Conditions for an energy difference from 2-RDM bounds: 7 electrons in 6 orbitals of the radical O=C=N[S] with its O–C bond stretched to 2.45 Å

The radical CNOS (SMILES O=C=N[S]), with its O–C bond stretched from 1.16 to 2.45 Å. It lies in the xy plane. Bond lengths in Å: C–N 1.19. We keep 7 electrons in 6 atom-centred combinations of ROHF/6-31G orbitals of the doublet, and freeze the other 30. They are 1 = sp(C), 2 = pz(C), 3 = pz(N), 4 = pz(O), 5 = pz(S), 6 = p(O).

H = Σ h_pq E_pq + ½ Σ (pq|rs)(E_pq E_rs − δ_qr E_ps), where E_pq = a_p†a_q + b_p†b_q, and a and b annihilate up and down electrons. Our bounds are for this finite model, defined by these rounded integrals, with h_pq = h_qp, (pq|rs) = (qp|rs) = (rs|pq) and all others zero. All energies are in millihartree.
h11 = −2549, h22 = −2302, h33 = −2227, h44 = −2260, h55 = −1549, h66 = −2303, h16 = −35, h23 = −147, h24 = −4, h25 = 7, h35 = −101
(11|11) = 660, (11|22) = 572, (11|33) = 303, (11|44) = 249, (11|55) = 161, (11|66) = 267, (22|22) = 632, (22|33) = 366, (22|44) = 208, (22|55) = 179, (22|66) = 219, (33|33) = 742, (33|44) = 142, (33|55) = 288, (33|66) = 147, (44|44) = 799, (44|55) = 100, (44|66) = 724, (55|55) = 496, (55|66) = 101, (66|66) = 811
(12|12) = 94, (13|13) = 2, (16|16) = 3, (23|23) = 6, (35|35) = 3, (46|46) = 40
(11|23) = −14, (11|24) = −1, (11|25) = 3, (11|35) = −1, (22|16) = −2, (22|23) = −6, (22|24) = −3, (22|25) = 3, (22|35) = −1, (33|23) = −15, (33|24) = −2, (33|25) = 1, (33|34) = 1, (33|35) = −2, (44|16) = −19, (44|23) = −4, (44|24) = −5, (44|34) = 3, (55|23) = −2, (55|25) = −1, (55|35) = −1, (66|16) = −22, (66|23) = −4, (66|24) = −4, (66|34) = 3
(12|13) = −9, (12|14) = 1, (12|15) = 1, (12|46) = 3, (14|46) = −2, (16|24) = 1

Let Δ be the energy of the lowest singlet with 6 electrons less that of the lowest doublet with 7, which is an ionization energy within these orbitals. The difference of two lower bounds only estimates Δ. A rigorous window takes each lower bound against the other state's upper bound, so its width is the sum of the two gaps. Which conditions narrow it? The variational 2-RDM (two-electron reduced density matrix) lower bound, or bootstrap, is a semidefinite program. Its unknowns are the one- and two-body moments (expectation values), and it minimizes ⟨H⟩ under conditions that the true state meets. The moments that it finds, the minimizer, need not be those of any state. They can be taken real, and averaged over spin rotations and the changes of orbitals' signs that leave H unchanged. For an open shell, averaging over rotations makes the program smaller but the bound weaker. We start with the sum rules ⟨N⟩ = 7, ⟨E_pq N⟩ = 7⟨E_pq⟩ and ⟨S²⟩ = ¾ for the doublet, or ⟨N⟩ = 6, ⟨E_pq N⟩ = 6⟨E_pq⟩ and ⟨S²⟩ = 0 for the singlet, and with ⟨O†O⟩ ≥ 0 for every O that removes two electrons (the P condition), adds two (Q) or moves one (G). At each step we try further conditions, going on to larger ones, up to a limit, if none gains much. We shortlist them by their results, and from that list keep for both states the cheapest that narrows the window at least half as much as the best. Where a cost differs between the states we give the larger.

For orbital 1, say, α1 = a1†a1, β1 = b1†b1, α1′ = 1 − α1, n1 = E11, q1 = n1 − 1, S1 is its spin, and s1 projects on single occupation. Numbers are computed in floating point unless they are called proved. Proved bounds are rounded outwards. Unproved energies and gains can be off by 1 in their last digit, as we round them so that they add up. Working uses the printed numbers, an expectation value given without working uses the unrounded moments, and a 0 may be a small number rounded.

The upper bounds come from trial states. Their main configurations are given as the number of electrons in each orbital, with their weights rounded down.
With 7 electrons, the lowest doublet eigenvector is at −10008.090, with 211111 43.5%, 202111 40.6%, 201121 5.6%, 220111 2.6%, 210121 2.1%, 111112 1.5%.
With 6 electrons, the lowest singlet eigenvector is at −9568.177, with 111111 57.5%, 102111 15.9%, 112101 6.6%, 120111 6.3%, 211110 4.3%, 202110 2.0%.
They put Δ at 439.913.

Step 1. P, Q and G leave gaps of 7.277 and 23.857. So the difference of the two lower bounds has an error of −16.580, and the window on Δ has width 31.134.

We look at the doublet. We show a few of the moments, rounded, in units of 10⁻⁴. We mostly pick ones that differ a lot from the trial state's, or that a test below depends on.
moment | meaning | trial state | minimizer
q6 | excess electrons in p(O) | 290 | 409
q4q6 | excess electrons in pz(O) times excess electrons in p(O) | −1 | −47
S2·S6 | spin correlation of pz(C) and p(O) | −566 | −83
S4·S5 | spin correlation of pz(O) and pz(S) | −4475 | −5956
S5·S6 | spin correlation of pz(S) and p(O) | −4285 | −2394
E53 | an electron from pz(N) to pz(S) | 3236 | 3523
E61 | an electron from sp(C) to p(O) | 1660 | 1909
Against the trial state, the minimizer changes the terms of H that move no electrons by −1.71. Among the others, it saves most on moving an electron from pz(N) to pz(S) (−6.09), then an electron from sp(C) to p(O) (−3.80), then a pair from sp(C) to pz(C) (−2.64).

To find the numbered tests, we scan thousands of simple inequalities at the minimizer, and pick a few that it breaks, favouring short ones with a large estimated gain. For contrast, we sometimes add one that it meets.

(1) X = q4 + q6, the electrons in pz(O) and p(O) less 2, takes integer values, so X² ≥ X.
⟨X⟩ = ⟨q4 + q6⟩ = 52 + 409 = 461
⟨X²⟩ = ⟨2 − s4 − s6 + 2 q4q6⟩ = 20000 − 9931 − 9587 + 2(−47) = 388
⟨½X(X − 1)⟩ = ½(388) − ½(461) = −36.5, which is impossible. The trial state gives 5.1.

(2) The spin of pz(O) can couple to pz(S) only while that holds one electron, and S4·S5 is −¾ in a singlet and ¼ in a triplet. So S4·S5 ≥ −¾ s5.
⟨¾ s5 + S4·S5⟩ = ¾(8884) + (−5956) = 707, so it holds. The trial state gives 2297.

We look at the singlet. The unit is now 10⁻³.
moment | meaning | trial state | minimizer
q1 | excess electrons in sp(C) | 64 | 239
q1q6 | excess electrons in sp(C) times excess electrons in p(O) | −91 | −233
S5·S6 | spin correlation of pz(S) and p(O) | −293 | −155
E61 | an electron from sp(C) to p(O) | 476 | 541
E61q4 | an electron from sp(C) to p(O), times excess electrons in pz(O) | 2 | 197
Against the trial state, the minimizer changes the terms of H that move no electrons by −10.64. Among the others, it saves most on moving an electron from sp(C) to p(O) (−8.43), then a pair from sp(C) to pz(C) (−6.76), then an electron from pz(N) to pz(S) (−3.32).

Erdahl's T1 condition is ⟨O†O + OO†⟩ ≥ 0 for any sum O of products of three annihilators. The three-body terms cancel.
(3) This tests the amplitude for moving an electron from sp(C) to p(O) with the T1 operators u = a4b4a6 and v = a1a4b4, writing (u,v) for ⟨u†v + vu†⟩.
(u,u) = ⟨α4β4α6 + α4′β4′α6′⟩ = ⟨½ − ½ s4 + ½ q4q6⟩ = 500 − ½(904) + ½(−105) = −4.5, which is already impossible
(v,v) = ⟨α1α4β4 + α1′α4′β4′⟩ = ⟨½ − ½ s4 + ½ q1q4⟩ = 500 − ½(904) + ½(98) = 97
(u,v) = ⟨−a6†a1 + a6†a1α4 + a6†a1β4⟩ = ⟨½ E61q4⟩ = ½(197) = 98.5
For O = 2u − v, (O,O) = 4(−4.5) + 97 − 4(98.5) = −315, which is impossible. The trial state gives 3.2.

(4) X = q1 + q6, the electrons in sp(C) and p(O) less 2, takes integer values, so X² ≥ X.
⟨X⟩ = ⟨q1 + q6⟩ = 239 + (−174) = 65
⟨X²⟩ = ⟨2 − s1 − s6 + 2 q1q6⟩ = 2000 − 744 − 772 + 2(−233) = 18
⟨½X(X − 1)⟩ = ½(18) − ½(65) = −23.5, which is impossible. The trial state gives 1.3.

T2 is like T1, but for products of a creator followed by two annihilators. Braces limit O to some orbitals. Three sets in braces give the orbitals for each of O's three factors. Doublet or quartet limits O to that spin. We can ask that a few orbitals have a positive reduced density matrix, with only the electron numbers and spins that the other orbitals can complete. Its higher moments are new unknowns, shared with any other condition on those orbitals.
A condition's cost is its number of Lagrange multipliers: one for an equation or inequality, and r(r + 1)/2 for each spin block with r rows, which makes 2034 for P, Q and G. Its gain is the rise in the bound when we add it and solve again.
To search for good orbitals for a type of condition, we estimate the gains of many choices for one state, solve with up to three of the most promising, and list the best for that state. Other candidates may just take the orbitals of a numbered test. In all we solve with 18 conditions, and list 11.
condition | cost | doublet's gain | singlet's gain | error | width
(4) alone | 1 | 0.000 | 0.393 | −16.187 | 30.741
density matrix of {4,6} | 15 | 0.137 | 0.591 | −16.126 | 30.406
(1) for every choice of orbitals | 15 | 0.137 | 0.393 | −16.324 | 30.604
(4) for every choice of orbitals | 15 | 0.137 | 0.393 | −16.324 | 30.604
(2) for every choice of orbitals | 30 | 0.000 | 0.000 | −16.580 | 31.134
T1 on {1,4,6} | 37 | 0.018 | 4.553 | −12.045 | 26.563
quartet T2 on {2,4,5}†{1,6}{4,6} | 45 | 0.000 | 2.747 | −13.833 | 28.387
doublet T2 on {1,6}†{4}{2,4,5} | 55 | 0.181 | 1.794 | −14.967 | 29.159
T2 on {1,6}†{4}{2,3,4,5} | 126 | 0.206 | 1.821 | −14.965 | 29.107
quartet T2 on {2,3,4,5} | 300 | 1.544 | 1.248 | −16.876 | 28.342
doublet T1 on {2,5}{1,3,5}{2,3,5,6} | 378 | 1.642 | 10.519 | −7.703 | 18.973
We keep doublet T1 on {2,5}{1,3,5}{2,3,5,6}, and the gaps become 5.635 and 13.338.

Step 2. The singlet has the larger gap.
moment | meaning | trial state | minimizer
q1 | excess electrons in sp(C) | 64 | 192
q4q6 | excess electrons in pz(O) times excess electrons in p(O) | −4 | −72
S1·S4 | spin correlation of sp(C) and pz(O) | −356 | −247
E61 | an electron from sp(C) to p(O) | 476 | 515
E61q4 | an electron from sp(C) to p(O), times excess electrons in pz(O) | 2 | 104

The negative eigenvalues of the whole T1 matrix, over spin orbitals, add up to −882 in those units, with most weight on products of the orbitals 123 (8%), 456 (7%), 446 (7%) and 166 (5%). Those of T2 add up to −3347, led by 5†46 (3%), 4†16 (3%), 4†15 (2%) and 1†45 (2%).

(5) This tests the amplitude for moving an electron from sp(C) to p(O) with the T1 operators u = a4b4a6, v = a1a4b4 and w = a1a6b6.
(u,u) = ⟨α4β4α6 + α4′β4′α6′⟩ = ⟨½ − ½ s4 + ½ q4q6⟩ = 500 − ½(929) + ½(−72) = −0.5, which is already impossible
(v,v) = ⟨α1α4β4 + α1′α4′β4′⟩ = ⟨½ − ½ s4 + ½ q1q4⟩ = 500 − ½(929) + ½(65) = 68
(w,w) = ⟨α1α6β6 + α1′α6′β6′⟩ = ⟨½ − ½ s6 + ½ q1q6⟩ = 500 − ½(817) + ½(−188) = −2.5, which is already impossible
(u,v) = ⟨−a6†a1 + a6†a1α4 + a6†a1β4⟩ = ⟨½ E61q4⟩ = ½(104) = 52
(u,w) = ⟨−a1†b6†b4a4⟩ = ⟨−½ E14E64⟩ = −½(6) = −3
(v,w) = ⟨a6†b6†b4a4⟩ = ⟨½ E64²⟩ = ½(−52) = −26
For O = 2u − v − w, (O,O) = 4(−0.5) + 68 + (−2.5) − 4(52) − 4(−3) + 2(−26) = −184.5, which is impossible. The trial state gives 2.9.

(6) This tests the amplitude for moving an electron from sp(C) to p(O) with the T2 operators u = b1†a4b4, v = b6†a4b4 and w = b1†a6b6.
(u,u) = ⟨β1′α4β4 + β1α4′β4′⟩ = ⟨½ − ½ s4 − ½ q1q4⟩ = 500 − ½(929) − ½(65) = 3
(v,v) = ⟨α4β4β6′ + α4′β4′β6⟩ = ⟨½ − ½ s4 − ½ q4q6⟩ = 500 − ½(929) − ½(−72) = 71.5
(w,w) = ⟨β1′α6β6 + β1α6′β6′⟩ = ⟨½ − ½ s6 − ½ q1q6⟩ = 500 − ½(817) − ½(−188) = 185.5
(u,v) = ⟨b6†b1 − b6†b1α4 − b6†b1β4⟩ = ⟨−½ E61q4⟩ = −½(104) = −52
(u,w) = ⟨a6†b6†b4a4⟩ = ⟨½ E64²⟩ = ½(−52) = −26
(v,w) = 0
For O = 6u + 3v + w, (O,O) = 36(3) + 9(71.5) + 185.5 + 36(−52) + 12(−26) + 6(0) = −1247, which is impossible. The trial state gives 131.

We solve with 15 conditions, and list 8.
condition | cost | doublet's gain | singlet's gain | error | width
(6) with any coefficients | 6 | 0.012 | 0.447 | −7.268 | 18.514
T2 on {2,4,5}†{4}{1,6} | 99 | 0.127 | 1.002 | −6.828 | 17.844
density matrix of {1,4,6} | 105 | 0.449 | 6.182 | −1.970 | 12.342
(5) for every choice of orbitals | 120 | 0.000 | 0.667 | −7.036 | 18.306
quartet T2 on {2,4,5,6}†{1,5,6}{4,5,6} | 300 | 0.000 | 1.438 | −6.265 | 17.535
T1 on {1,6}{1,2,4}{1,4,5,6} | 423 | 0.288 | 3.743 | −4.248 | 14.942
doublet T2 on {1,6}†{2,3,5}{2,3,4,5} | 465 | 0.289 | 2.182 | −5.810 | 16.502
T1 on {2,4}{4,5}{1,2,3,5,6} | 490 | 0.366 | 2.499 | −5.570 | 16.108
We keep the density matrix of {1,4,6}, and the gaps become 5.186 and 7.156.

Step 3. The singlet has the larger gap. The unit is now 10⁻⁴.
moment | meaning | trial state | minimizer
s4 | pz(O) singly occupied | 9944 | 9732
S1·S4 | spin correlation of sp(C) and pz(O) | −3560 | −3116
E61 | an electron from sp(C) to p(O) | 4761 | 5076
E41E62 | electrons from sp(C) to pz(O) and from pz(C) to p(O) | −102 | 1549
E41E65 | electrons from sp(C) to pz(O) and from pz(S) to p(O) | 120 | −993

(7) This tests the amplitude for moving two electrons from sp(C) and pz(C) to pz(O) and p(O) with the T1 operators u = a4b4a6, v = b1a2a4 and w = b1a4a5.
(u,u) = ⟨α4β4α6 + α4′β4′α6′⟩ = ⟨½ − ½ s4 + ½ q4q6⟩ = 22
(v,v) = ⟨β1α2α4 + β1′α2′α4′⟩ = ⟨¼ + ¼ q1q2 + ¼ q1q4 + ¼ q2q4 − ⅓ S1·S2 − ⅓ S1·S4 + ⅓ S2·S4⟩ = 2257
(w,w) = ⟨β1α4α5 + β1′α4′α5′⟩ = ⟨¼ + ¼ q1q4 + ¼ q1q5 + ¼ q4q5 − ⅓ S1·S4 − ⅓ S1·S5 + ⅓ S4·S5⟩ = 1276
(u,v) = ⟨a6†b4†b1a2⟩ = ⟨⅓ E41E62 + ⅙ E61E42⟩ = 290
(u,w) = ⟨−a6†b4†b1a5⟩ = ⟨−⅓ E41E65 − ⅙ E61E45⟩ = 187
(v,w) = ⟨a5†a2 − a5†a2β1 − a5†a2α4⟩ = ⟨−⅓ E52q1 − ⅙ E52q4 − ⅙ E12E51 + ⅙ E42E54⟩ = −782
For O = 5u − v − w, (O,O) = 25(22) + 2257 + 1276 − 10(290) − 10(187) + 2(−782) = −2251, which is impossible. The trial state gives 2781.

(8) W = 3 S1·S6 − 5 S4·S6 vanishes unless p(O) has an unpaired electron. If only orbital 1 has one too, W ≥ −9/4, and if only 4 has, W ≥ −5/4. If both have, W is −½ in the quartet and −3 or 4 in the doublets. So W ≥ −3 s6.
⟨3 s6 + 3 S1·S6 − 5 S4·S6⟩ = 3(8766) + 3(−5287) − 5(1998) = 447, so it holds. The trial state gives 787.

T2′ extends T2 by letting each of its two squares add its own single annihilators, on any of the same orbitals, to O.
We solve with 22 conditions, and list 10.
condition | cost | doublet's gain | singlet's gain | error | width
T1 on {4}{1,4}{2,5,6} | 51 | 0.001 | 0.353 | −1.618 | 11.988
doublet T1 on {1,6}{1,4,6}{2,4,6} | 136 | 0.189 | 0.393 | −1.766 | 11.760
quartet T2 on {1,4,5,6} | 300 | 0.014 | 0.023 | −1.961 | 12.305
doublet T2 on {2,3,4}†{1,4,6}{1,4,6} | 378 | 0.211 | 0.432 | −1.749 | 11.699
doublet T2 on {1,6}†{2,4,5}{2,3,4,5} | 465 | 0.357 | 0.597 | −1.730 | 11.388
quartet T2 on {1,4,6}†{1,3,4,6}{2,3,4,6} | 465 | 0.000 | 0.195 | −1.775 | 12.147
quartet T2 on {1,2,3,4,5,6}†{1,5,6}{4,5,6} | 666 | 0.040 | 0.193 | −1.817 | 12.109
density matrix of {1,2,3,5} | 860 | 3.897 | 2.859 | −3.008 | 5.586
T1 on {1,2,3,5,6} | 875 | 2.400 | 1.747 | −2.623 | 8.195
T2′ on {1,2,4,5}†{1,4,6}{1,4,6} | 1159 | 0.264 | 0.518 | −1.716 | 11.560
We keep the density matrix of {1,2,3,5}, and the gaps become 1.289 and 4.297. The window is narrower, but the two errors cancel less well than before.

Step 4. The singlet has the larger gap.
moment | meaning | trial state | minimizer
S1·S4 | spin correlation of sp(C) and pz(O) | −3560 | −3285
S2·S6 | spin correlation of pz(C) and p(O) | −1787 | −1498
E42 | an electron from pz(C) to pz(O) | 643 | 1491
E41E62 | electrons from sp(C) to pz(O) and from pz(C) to p(O) | −102 | 1920
E41E65 | electrons from sp(C) to pz(O) and from pz(S) to p(O) | 120 | −1085

(9) This tests the amplitude for moving two electrons from sp(C) and pz(C) to pz(O) and p(O) with the T2 operators u = b1†a4b4, v = a6†a2a4 and w = a2†a4a6.
(u,u) = ⟨β1′α4β4 + β1α4′β4′⟩ = ⟨½ − ½ s4 − ½ q1q4⟩ = 53
(v,v) = ⟨α2α4α6′ + α2′α4′α6⟩ = ⟨¼ + ¼ q2q4 − ¼ q2q6 − ¼ q4q6 + ⅓ S2·S4 − ⅓ S2·S6 − ⅓ S4·S6⟩ = 1466
(w,w) = ⟨α2′α4α6 + α2α4′α6′⟩ = ⟨¼ − ¼ q2q4 − ¼ q2q6 + ¼ q4q6 − ⅓ S2·S4 − ⅓ S2·S6 + ⅓ S4·S6⟩ = 4372
(u,v) = ⟨−a6†b4†b1a2⟩ = ⟨−⅓ E41E62 − ⅙ E61E42⟩ = −352
(u,w) = ⟨a6†b1†b4a2⟩ = ⟨⅙ E12E64 + ⅓ E62E14⟩ = 383
(v,w) = 0
For O = 15u + 3v − w, (O,O) = 225(53) + 9(1466) + 4372 + 90(−352) − 30(383) − 6(0) = −13679, which is impossible. The trial state gives 19219. Mixing in 13679/32898 ≈ 42% of the trial state would repair it, so alone it can close at most that much of the gap.

(10) This tests the amplitude for moving two electrons from sp(C) and pz(C) to pz(O) and p(O) with the T1 operators u = a4b4a6, v = a1a2b4 and w = b1a4a5.
(u,u) = ⟨α4β4α6 + α4′β4′α6′⟩ = ⟨½ − ½ s4 + ½ q4q6⟩ = 19
(v,v) = ⟨α1α2β4 + α1′α2′β4′⟩ = ⟨¼ + ¼ q1q2 + ¼ q1q4 + ¼ q2q4 + ⅓ S1·S2 − ⅓ S1·S4 − ⅓ S2·S4⟩ = 4667
(w,w) = ⟨β1α4α5 + β1′α4′α5′⟩ = ⟨¼ + ¼ q1q4 + ¼ q1q5 + ¼ q4q5 − ⅓ S1·S4 − ⅓ S1·S5 + ⅓ S4·S5⟩ = 1335
(u,v) = ⟨−a4†a6†a2a1⟩ = ⟨−⅙ E41E62 + ⅙ E61E42⟩ = −608
(u,w) = ⟨−a6†b4†b1a5⟩ = ⟨−⅓ E41E65 − ⅙ E61E45⟩ = 199
(v,w) = 0
For O = 10u + v − w, (O,O) = 100(19) + 4667 + 1335 + 20(−608) − 20(199) − 2(0) = −8238, which is impossible. The trial state gives 8127. So alone it can close at most 8238/16365 ≈ 50% of the gap.

We solve with 15 conditions, and list 9.
condition | cost | doublet's gain | singlet's gain | error | width
(10) alone | 1 | 0.000 | 0.183 | −2.825 | 5.403
(9) alone | 1 | 0.000 | 0.077 | −2.931 | 5.509
T1 on {4}{1,4}{2,5,6} | 51 | 0.000 | 0.383 | −2.625 | 5.203
quartet T2 on {1,4}†{1,3,4,6}{2,3,4,6} | 210 | 0.002 | 0.117 | −2.893 | 5.467
T1 on {1,4,6}{1,2,3,6}{2,3,4,6} | 796 | 0.315 | 1.107 | −2.216 | 4.164
doublet T1 on {1,2,4,5,6} | 820 | 0.222 | 1.085 | −2.145 | 4.279
density matrix of {1,2,4,6} | 860 | 0.852 | 3.383 | −0.477 | 1.351
T1 on {1,2,4,5,6} | 875 | 0.222 | 1.085 | −2.145 | 4.279
doublet T2 on {1,2,3,4,6}†{1,4,6}{1,4,6} | 1035 | 0.120 | 0.587 | −2.541 | 4.879
We keep the density matrix of {1,2,4,6}, and the gaps become 0.437 and 0.914.

For comparison, P, Q and G would leave 2.051 and 4.638 with all of T1 at a cost of 2695, or 0.141 and 3.195 with all of T2′ at a cost of 30201.

For the member of the multiplet with Sz = S, which S₊ annihilates, instead of the average over rotations, P, Q and G alone would cost 5772 and leave an energy gap of 5.856 for the doublet.

For the conditions that we kept, the Lagrange multipliers write H as a constant plus terms with nonnegative expectation values (a sum-of-squares certificate, too long to print). Rounding them and the trial states, checking in exact arithmetic and rounding the result outwards proves −10008.527 ≤ E(doublet) ≤ −10008.089 and −9569.092 ≤ E(singlet) ≤ −9568.176.
So 438.997 ≤ Δ ≤ 440.351.